Anticommuting sets for the transverse-field Ising model on an infinite triangular tube

Each site has a spin ½ with Pauli matrices X, Y, Z, and a string is a product of these. H is the sum of h over all shifts of the site numbers by multiples of 3. Enclose the ground-state energy per cell, e₀, for
  (a) h = Z₁Z₂ + Z₁Z₃ + Z₁Z₄ + Z₂Z₃ + Z₂Z₅ + Z₃Z₆ − 3X₁ − 3X₂ − 3X₃
  (b) h = −2Z₁Z₂ − 2Z₁Z₃ − 2Z₁Z₄ − 2Z₂Z₃ − 2Z₂Z₅ − 2Z₃Z₆ − X₁ − X₂ − X₃
  (c) h = −4Z₁Z₂ − 4Z₁Z₃ − 4Z₁Z₄ − 4Z₂Z₃ − 4Z₂Z₅ − 4Z₃Z₆ − 5X₁ − 5X₂ − 5X₃

Bounds are rounded outwards (lower ones down, upper ones up). Percentages come from the rounded numbers as printed.

(a) Giving each term its own lowest eigenvalue, e₀ ≥ −15. After averaging the state over shifts, a string and its shifts have the same mean. These terms anticommute:
  Z₁Z₂ with X₁, X₂
  Z₁Z₃ with X₁, X₃
  Z₁Z₄ with X₁, X₄
  Z₂Z₃ with X₂, X₃
  Z₂Z₅ with X₂, X₅
  Z₃Z₆ with X₃, X₆
A sum Σ aP of mutually anticommuting strings squares to Σ a², so it is at least −√(Σ a²). Splitting the terms into such groups,
  −3X₁ + Z₁Z₂ ≥ −√(9 + 1) = −√10
  −3X₂ + Z₂Z₃ ≥ −√(9 + 1) = −√10
  −3X₃ + Z₁Z₃ ≥ −√(9 + 1) = −√10
  Z₁Z₄ + Z₂Z₅ + Z₃Z₆ ≥ −3 (term by term)
and e₀ ≥ −3 − 3√10 ≥ −12.4869.

Putting a = ⟨P⟩ gives Σ⟨P⟩² ≤ 1 on any such set. These inequalities can be added with weights, even where the sets overlap. The weighted sets
  1 × {Z₁Z₂, X₁}
  1 × {Z₁Z₃, X₃}
  1 × {Z₂Z₃, X₂}
  1 × {Z₁Z₄, X₁}
  1 × {Z₂Z₅, X₂}
  1 × {Z₃Z₆, X₃}
add up to ⟨Z₁Z₂⟩² + ⟨Z₁Z₃⟩² + ⟨Z₁Z₄⟩² + ⟨Z₂Z₃⟩² + ⟨Z₂Z₅⟩² + ⟨Z₃Z₆⟩² + 2⟨X₁⟩² + 2⟨X₂⟩² + 2⟨X₃⟩² ≤ 6. By Cauchy–Schwarz, with each squared coupling divided by its coefficient in that sum,
  ⟨h⟩² ≤ 6·(1 + 1 + 1 + 1 + 1 + 1 + 9/2 + 9/2 + 9/2) = 117,
so e₀ ≥ −3√13 ≥ −10.8167.

For an upper bound, take the state (unnormalized, with Z = 1 on ↑), repeated every three sites:
  3|↑↑↑⟩ + 4|↑↑↓⟩ + 4|↑↓↑⟩ + 4|↑↓↓⟩ + 4|↓↑↑⟩ + 4|↓↑↓⟩ + 4|↓↓↑⟩ + 3|↓↓↓⟩ on sites 1, 2 and 3, with ⟨X₁⟩ = ⟨X₂⟩ = ⟨X₃⟩ = 56/57, ⟨Z₁⟩ = ⟨Z₂⟩ = ⟨Z₃⟩ = 0, ⟨Z₁Z₂⟩ = ⟨Z₁Z₃⟩ = ⟨Z₂Z₃⟩ = −7/57
A term's mean is the product of its parts' means in the blocks. This gives ⟨h⟩ = −7/57 − 7/57 − 7/57 − 3·(56/57) − 3·(56/57) − 3·(56/57) = −175/19 ≤ −9.2105.

Hence −10.8167 ≤ e₀ ≤ −9.2105, a gap of 17% of the trial energy's depth below the spectrum's mean (at 0). A ring of 12 sites gives −9.509 (uncertified).

(b) Term by term, e₀ ≥ −15. Grouping the terms,
  −X₁ − 2Z₁Z₂ ≥ −√(1 + 4) = −√5
  −X₂ − 2Z₂Z₃ ≥ −√(1 + 4) = −√5
  −X₃ − 2Z₁Z₃ ≥ −√(1 + 4) = −√5
  −2Z₁Z₄ − 2Z₂Z₅ − 2Z₃Z₆ ≥ −6 (term by term)
and e₀ ≥ −6 − 3√5 ≥ −12.7083.

The weighted sets
  1 × {Z₁Z₂, X₁}
  1 × {Z₁Z₃, X₃}
  1 × {Z₂Z₃, X₂}
  1 × {Z₁Z₄, X₁}
  1 × {Z₂Z₅, X₂}
  1 × {Z₃Z₆, X₃}
add up to ⟨Z₁Z₂⟩² + ⟨Z₁Z₃⟩² + ⟨Z₁Z₄⟩² + ⟨Z₂Z₃⟩² + ⟨Z₂Z₅⟩² + ⟨Z₃Z₆⟩² + 2⟨X₁⟩² + 2⟨X₂⟩² + 2⟨X₃⟩² ≤ 6. By Cauchy–Schwarz,
  ⟨h⟩² ≤ 6·(4 + 4 + 4 + 4 + 4 + 4 + 1/2 + 1/2 + 1/2) = 153,
so e₀ ≥ −3√17 ≥ −12.3694.

For an upper bound, take the uniform mixture with Z₁Z₂ = Z₁Z₃ = Z₁Z₄ = 1, repeated every three sites. Only products of the fixed strings have nonzero means, so ⟨Z₂Z₃⟩ = ⟨Z₂Z₅⟩ = ⟨Z₃Z₆⟩ = 1, ⟨X₁⟩ = ⟨X₂⟩ = ⟨X₃⟩ = 0. This gives ⟨h⟩ = −2 − 2 − 2 − 2 − 2 − 2 = −12.

Hence −12.3694 ≤ e₀ ≤ −12, a gap of 3.1% of the trial energy's depth below the spectrum's mean (at 0). A ring of 12 sites gives −12.188.

(c) Term by term, e₀ ≥ −39. Grouping the terms,
  −5X₁ − 4Z₁Z₂ ≥ −√(25 + 16) = −√41
  −5X₂ − 4Z₂Z₃ ≥ −√(25 + 16) = −√41
  −5X₃ − 4Z₁Z₃ ≥ −√(25 + 16) = −√41
  −4Z₁Z₄ − 4Z₂Z₅ − 4Z₃Z₆ ≥ −12 (term by term)
and e₀ ≥ −12 − 3√41 ≥ −31.2094.

The weighted sets
  1 × {Z₁Z₂, X₁}
  1 × {Z₁Z₃, X₃}
  1 × {Z₂Z₃, X₂}
  1 × {Z₁Z₄, X₁}
  1 × {Z₂Z₅, X₂}
  1 × {Z₃Z₆, X₃}
add up to ⟨Z₁Z₂⟩² + ⟨Z₁Z₃⟩² + ⟨Z₁Z₄⟩² + ⟨Z₂Z₃⟩² + ⟨Z₂Z₅⟩² + ⟨Z₃Z₆⟩² + 2⟨X₁⟩² + 2⟨X₂⟩² + 2⟨X₃⟩² ≤ 6. By Cauchy–Schwarz,
  ⟨h⟩² ≤ 6·(16 + 16 + 16 + 16 + 16 + 16 + 25/2 + 25/2 + 25/2) = 801,
so e₀ ≥ −3√89 ≥ −28.3020.

For an upper bound, take these blocks side by side, repeated every three sites:
  6|↑⟩ + |↓⟩ on site 1, with ⟨X₁⟩ = 12/37, ⟨Z₁⟩ = 35/37
  6|↑⟩ + |↓⟩ on site 2, with ⟨X₂⟩ = 12/37, ⟨Z₂⟩ = 35/37
  6|↑⟩ + |↓⟩ on site 3, with ⟨X₃⟩ = 12/37, ⟨Z₃⟩ = 35/37
This gives ⟨h⟩ = −4·(35/37)·(35/37) − 4·(35/37)·(35/37) − 4·(35/37)·(35/37) − 4·(35/37)·(35/37) − 4·(35/37)·(35/37) − 4·(35/37)·(35/37) − 5·(12/37) − 5·(12/37) − 5·(12/37) ≤ −26.3403.

Hence −28.3020 ≤ e₀ ≤ −26.3403, a gap of 7.4% of the trial energy's depth below the spectrum's mean (at 0). A ring of 12 sites gives −26.364.